Positive kernels for the spin-½ chain with XX couplings 1/r³ and short-range Ising bonds

Each site n ∈ ℤ has a spin Sₙ of length ½ (ħ = 1), and

H = Σₙ Σᵣ J(r) (SˣₙSˣₙ₊ᵣ + SʸₙSʸₙ₊ᵣ) + Σₙ [SᶻₙSᶻₙ₊₁],

with J(r) = 1/r³ for every r ≥ 1. Bound the ground-state energy per site, e, with no cut-off on the range.

Bounds are rounded outwards (lower ones down, upper ones up), and each term of a lower bound, such as the self-energy, is rounded down. Gaps and percentages come from the printed numbers.

For a block of ℓ adjacent spins with total spin T, let Q(ℓ) = (Tˣ)² + (Tʸ)² ≥ 0. Summed over positions, it holds each pair at distance r < ℓ with weight 2(ℓ − r), and each [(Sˣₙ)² + (Sʸₙ)²] with weight ℓ. Since J = 1, 1/8, 1/27, 1/64, 1/125, 1/216, … is convex, the numbers a(ℓ) = [J(ℓ − 1) − 2J(ℓ) + J(ℓ + 1)]/2 are positive: a(4) ≈ 0.00689, a(5) ≈ 0.00213, a(6) ≈ 0.000828, a(7) ≈ 0.000376, …. Per site, the sum of a(ℓ)Q(ℓ) over ℓ ≥ 4 is ½G(0) [(Sˣₙ)² + (Sʸₙ)²] + Σᵣ G(r) [SˣₙSˣₙ₊ᵣ + SʸₙSʸₙ₊ᵣ], where G equals J for r ≥ 3 and continues inwards along a straight line, G(2) = 101/1728, G(1) = 23/288 and G(0) = 175/1728. G is called a positive kernel because this operator is nonnegative. Odd blocks have half-integer spin and Q ≥ 1/2, so it is even at least (1/2)[a(5) + a(7) + …] ≥ 0.0013.

Taking that operator out of H leaves J − G = 265/288 at r = 1 and 115/1728 at r = 2, the short-range terms, and the self-energy −(175/3456) [(Sˣₙ)² + (Sʸₙ)²] = −175/6912. Apart from that constant, this is the sum of the translates of

K = (265/576) (Sˣ₁Sˣ₂ + Sʸ₁Sʸ₂ + Sˣ₂Sˣ₃ + Sʸ₂Sʸ₃) + (115/1728) (Sˣ₁Sˣ₃ + Sʸ₁Sʸ₃) + (1/2) (Sᶻ₁Sᶻ₂ + Sᶻ₂Sᶻ₃),

and so at least K's lowest level per site. The sectors of K begin at −0.4632 for total Sᶻ = ±½ (3 states) and 0.25 for ±3/2 (1). So e ≥ −0.4632 − 0.0254 + 0.0013 = −0.4873.

A matrix-product state of bond dimension 24, with blocks of over 49 spins bounded piecewise by Cauchy–Schwarz, gives e ≤ −0.431. It has ⟨Q(4)⟩ = 0.53, ⟨Q(5)⟩ = 0.61, ⟨Q(6)⟩ = 0.59, ⟨Q(7)⟩ = 0.65 and ⟨Q(12)⟩ = 0.69. Its Σ a(ℓ)[⟨Q(ℓ)⟩ − min Q(ℓ)] over 4 ≤ ℓ ≤ 49 is 0.0047, which is 8% of the gap from −0.431 down to −0.4873.

Using only blocks with ℓ ≥ 6 gives G(0), …, G(4) ≈ 0.0249, 0.0215, 0.0181, 0.0147, 0.01137, so J − G ≈ 0.9785, 0.1069, 0.0223, 0.0043. Sharing each remaining term unevenly among its copies on five spins gives

K = 0.15 (Sˣ₁Sˣ₂ + Sʸ₁Sʸ₂) + 0.33925 (Sˣ₂Sˣ₃ + Sʸ₂Sʸ₃) + 0.33925 (Sˣ₃Sˣ₄ + Sʸ₃Sʸ₄) + 0.15 (Sˣ₄Sˣ₅ + Sʸ₄Sʸ₅) + 0.05 (Sˣ₁Sˣ₃ + Sʸ₁Sʸ₃) + 0.0069 (Sˣ₂Sˣ₄ + Sʸ₂Sʸ₄) + 0.05 (Sˣ₃Sˣ₅ + Sʸ₃Sʸ₅) + 0.01115 (Sˣ₁Sˣ₄ + Sʸ₁Sʸ₄) + 0.01115 (Sˣ₂Sˣ₅ + Sʸ₂Sʸ₅) + 0.0043 (Sˣ₁Sˣ₅ + Sʸ₁Sʸ₅) + 0.2 Sᶻ₁Sᶻ₂ + 0.3 Sᶻ₂Sᶻ₃ + 0.3 Sᶻ₃Sᶻ₄ + 0.2 Sᶻ₄Sᶻ₅.

The sectors of K begin at −0.4496 for total Sᶻ = ±½, −0.266 for ±3/2 and 0.25 for ±5/2. So e ≥ −0.4496 − 0.0063 (self-energy) + 0.0002 (odd blocks) − 0.0001 (rounding of the couplings) = −0.4558.

Below, couplings that fit in a cluster are bounded by minimizing over density matrices with equal left and right marginals. The longer ones are each set to their least value, −0.5 J(r), or absorbed in a kernel that equals J at those distances. It is the straight line, or an optimized one that may hold any squares of weighted sums of 25 adjacent spins and reweight the odd blocks. A gap is the distance to −0.431 as a fraction of |e| ≈ 0.431.

spins | ΣJ beyond the cluster | bond by bond | gap | straight line | gap | optimized | gap | its time
3 | 0.077 | −0.519 | 20% | −0.4872 | 13% | −0.487 | 13% | 0.1 s
4 | 0.040 | −0.513 | 19% | −0.4872 | 13% | −0.487 | 13% | 0.2 s
5 | 0.024 | −0.467 | 8.4% | −0.4552 | 5.6% | −0.4551 | 5.6% | 0.2 s
6 | 0.016 | −0.465 | 7.9% | −0.4552 | 5.6% | −0.4551 | 5.6% | 0.2 s
7 | 0.012 | −0.451 | 4.6% | −0.445 | 3.2% | −0.445 | 3.2% | 0.4 s
8 | 0.0088 | −0.450 | 4.4% | −0.445 | 3.2% | −0.445 | 3.2% | 3 s

Altogether −0.445 ≤ e ≤ −0.431. The lower bound comes from the table's optimized entry for eight spins, by a separate certificate that is not printed. On eight spins the optimized kernel leaves a gap of 0.014, 1.4 times smaller than the 0.019 from bounding far bonds one by one. The kernels there, and the uncertified means of SˣₙSˣₙ₊ᵣ + SʸₙSʸₙ₊ᵣ, are:

r | J | straight-line G | optimized G | mean with the optimized G | in the trial state
0 | – | 0.0066 | 0.0077 | – | –
1 | 1.0 | 0.0060 | 0.0073 | −0.296 | −0.287
2 | 0.13 | 0.0054 | 0.0068 | 0.116 | 0.107
3 | 0.037 | 0.0049 | 0.0061 | −0.111 | −0.086
4 | 0.016 | 0.0043 | 0.0053 | 0.085 | 0.057
5 | 0.0080 | 0.0037 | 0.0044 | −0.111 | −0.050
6 | 0.0046 | 0.0031 | 0.0036 | 0.116 | 0.038
7 | 0.0029 | 0.0025 | 0.0028 | −0.296 | −0.035